Concavity in a coupling for the transverse-field Ising model on a graph of five sites and seven bonds

The bonds ⟨ij⟩ are 1–2, 1–3, 1–4, 2–5, 3–4, 3–5, 4–5. With Pauli matrices, H = Σ J ZᵢZⱼ − Σ h Xᵢ. Bound the lowest eigenvalue E(h) over the whole range given, and at its midpoint the ground-state mean O of dH/dh, which is −Σ Xᵢ.
  (a) J = −2 on 3–4, 1 on 1–2, 2–5 and −1 elsewhere; 1 ≤ h ≤ 3
  (b) J = 1; 1 ≤ h ≤ 3
  (c) J = −3; 2 ≤ h ≤ 6

Bounds are rounded outwards (lower ones down, upper ones up). Percentages come from the rounded numbers as printed.

(a) No off-diagonal element is positive, so by Perron–Frobenius some ground state is nonnegative and has every symmetry. Up to the site permutations (1 5) and (3 4), and flipping all spins, the amplitudes (with their weights) are ψ₁ on ↑↑↑↑↑ (2), ψ₂ on ↓↑↑↑↑ (4), ψ₃ on ↑↓↑↑↑ (2), ψ₄ on ↑↑↓↑↑ (4), ψ₅ on ↓↓↑↑↑ (4), ψ₆ on ↓↑↓↑↑ (8), ψ₇ on ↓↑↑↑↓ (2), ψ₈ on ↑↓↓↑↑ (4), ψ₉ on ↑↑↓↓↑ (2). The weight w counts the configurations that share an amplitude. H is symmetric for the squared norm Σ wψ², and ⟨H⟩ = Σ wψ(Hψ)/Σ wψ². On the amplitudes, H acts as
  (Hψ)₁ = −4ψ₁ − 2hψ₂ − hψ₃ − 2hψ₄
  (Hψ)₂ = −hψ₁ − 2ψ₂ − hψ₅ − 2hψ₆ − hψ₇
  (Hψ)₃ = −hψ₁ − 8ψ₃ − 2hψ₅ − 2hψ₈
  (Hψ)₄ = −hψ₁ + 4ψ₄ − 2hψ₆ − hψ₈ − hψ₉
  (Hψ)₅ = −hψ₂ − hψ₃ − 2ψ₅ − 2hψ₆ − hψ₉
  (Hψ)₆ = −hψ₂ − hψ₄ − hψ₅ + (2 − h)ψ₆ − hψ₈
  (Hψ)₇ = −2hψ₂ − 2hψ₈ − hψ₉
  (Hψ)₈ = −hψ₃ − hψ₄ − 2hψ₆ − hψ₇
  (Hψ)₉ = −2hψ₄ − 2hψ₅ − hψ₇ + 4ψ₉

For any positive ψ, the lowest level is a weighted average of the entry-by-entry ratios Hψ/ψ, as the overlap of ψ with that nonnegative ground state shows. So the least ratio is a lower bound (Barta). Barta's bound at the two ends:
  at h = 1, ψ = (16, 6, 58, 3, 11, 3, 4, 8, 3) gives Hψ = (−140, −49, −518, −21, −95, −25, −31, −71, −20) and E ≥ −259/29 ≥ −8.94
  at h = 3, ψ = (34, 26, 51, 17, 28, 19, 22, 24, 17) gives Hψ = (−547, −418, −822, −271, −452, −304, −351, −384, −268) and E ≥ −113/7 ≥ −16.15
A minimum of linear functions is concave, so in between E lies above the chord through these bounds: E ≥ −5.335 − 3.605h.

The trial state (8, 5, 15, 3, 6, 3, 4, 5, 3) gives
  E ≤ [−512 − 200 − 3600 + 144 − 288 + 144 + 72 + (−496 − 480 − 900 − 264 − 696 − 528 − 184 − 560 − 132)h]/(128 + 100 + 450 + 36 + 144 + 72 + 32 + 100 + 18) = (−4240 − 4240h)/1080,
so −12.545 ≤ E(2) ≤ −11.77. The midpoint's ground state is a trial state at both ends, so E(midpoint ± s) ≤ E(midpoint) ± sO. Thus (−16.15 + 11.77) ≤ O ≤ (−11.77 + 8.94), or −4.380 ≤ O ≤ −2.830. Numerically (uncertified) E(2) ≈ −11.792 and O ≈ −3.825, so the range is 41% of |O|.

(b) Now
  (Hψ)₁ = 7ψ₁ − 2hψ₂ − hψ₃ − 2hψ₄
  (Hψ)₂ = −hψ₁ + ψ₂ − hψ₅ − 2hψ₆ − hψ₇
  (Hψ)₃ = −hψ₁ + 3ψ₃ − 2hψ₅ − 2hψ₈
  (Hψ)₄ = −hψ₁ + ψ₄ − 2hψ₆ − hψ₈ − hψ₉
  (Hψ)₅ = −hψ₂ − hψ₃ + ψ₅ − 2hψ₆ − hψ₉
  (Hψ)₆ = −hψ₂ − hψ₄ − hψ₅ + (−1 − h)ψ₆ − hψ₈
  (Hψ)₇ = −2hψ₂ − 5ψ₇ − 2hψ₈ − hψ₉
  (Hψ)₈ = −hψ₃ − hψ₄ − 2hψ₆ − hψ₇ − 3ψ₈
  (Hψ)₉ = −2hψ₄ − 2hψ₅ − hψ₇ − ψ₉

Barta's bound at the two ends:
  at h = 1, ψ = (3, 9, 6, 7, 6, 9, 42, 20, 12) gives Hψ = (−17, −60, −37, −46, −39, −60, −280, −133, −80) and E ≥ −20/3 ≥ −6.67
  at h = 3, ψ = (23, 36, 31, 35, 34, 40, 60, 49, 41) gives Hψ = (−358, −555, −474, −544, −530, −622, −933, −765, −635) and E ≥ −765/49 ≥ −15.62
The chord gives E ≥ −2.195 − 4.475h.

The trial state (3, 6, 5, 6, 6, 7, 14, 10, 8) gives
  E ≤ [126 + 144 + 150 + 144 + 144 − 392 − 1960 − 1200 − 128 + (−174 − 888 − 350 − 840 − 792 − 1960 − 1120 − 1560 − 608)h]/(18 + 144 + 50 + 144 + 144 + 392 + 392 + 400 + 128) = (−2972 − 8292h)/1812,
so −11.145 ≤ E(2) ≤ −10.79. The ends then give (−15.62 + 10.79) ≤ O ≤ (−10.79 + 6.67), or −4.830 ≤ O ≤ −4.120. Numerically E(2) ≈ −10.803 and O ≈ −4.595, so the range is 15% of |O|.

(c) Now
  (Hψ)₁ = −21ψ₁ − 2hψ₂ − hψ₃ − 2hψ₄
  (Hψ)₂ = −hψ₁ − 3ψ₂ − hψ₅ − 2hψ₆ − hψ₇
  (Hψ)₃ = −hψ₁ − 9ψ₃ − 2hψ₅ − 2hψ₈
  (Hψ)₄ = −hψ₁ − 3ψ₄ − 2hψ₆ − hψ₈ − hψ₉
  (Hψ)₅ = −hψ₂ − hψ₃ − 3ψ₅ − 2hψ₆ − hψ₉
  (Hψ)₆ = −hψ₂ − hψ₄ − hψ₅ + (3 − h)ψ₆ − hψ₈
  (Hψ)₇ = −2hψ₂ + 15ψ₇ − 2hψ₈ − hψ₉
  (Hψ)₈ = −hψ₃ − hψ₄ − 2hψ₆ − hψ₇ + 9ψ₈
  (Hψ)₉ = −2hψ₄ − 2hψ₅ − hψ₇ + 3ψ₉

Barta's bound at the two ends:
  at h = 2, ψ = (33, 4, 6, 4, 2, 1, 1, 1, 2) gives Hψ = (−737, −88, −132, −88, −34, −21, −9, −17, −20) and E ≥ −67/3 ≥ −22.34
  at h = 6, ψ = (52, 21, 27, 21, 18, 14, 10, 12, 15) gives Hψ = (−1758, −711, −915, −705, −600, −474, −336, −408, −483) and E ≥ −34
The chord gives E ≥ −16.51 − 2.915h.

The trial state (15, 4, 5, 4, 2, 2, 1, 2, 2) gives
  E ≤ [−9450 − 192 − 450 − 192 − 48 + 96 + 30 + 144 + 24 + (−630 − 352 − 230 − 368 − 120 − 224 − 28 − 112 − 52)h]/(450 + 64 + 50 + 64 + 16 + 32 + 2 + 16 + 8) = (−10038 − 2116h)/702,
so −28.170 ≤ E(4) ≤ −26.35. The ends then give (−34 + 26.35)/2 ≤ O ≤ (−26.35 + 22.34)/2, or −3.825 ≤ O ≤ −2.005. Numerically E(4) ≈ −26.459 and O ≈ −2.956, so the range is 62% of |O|.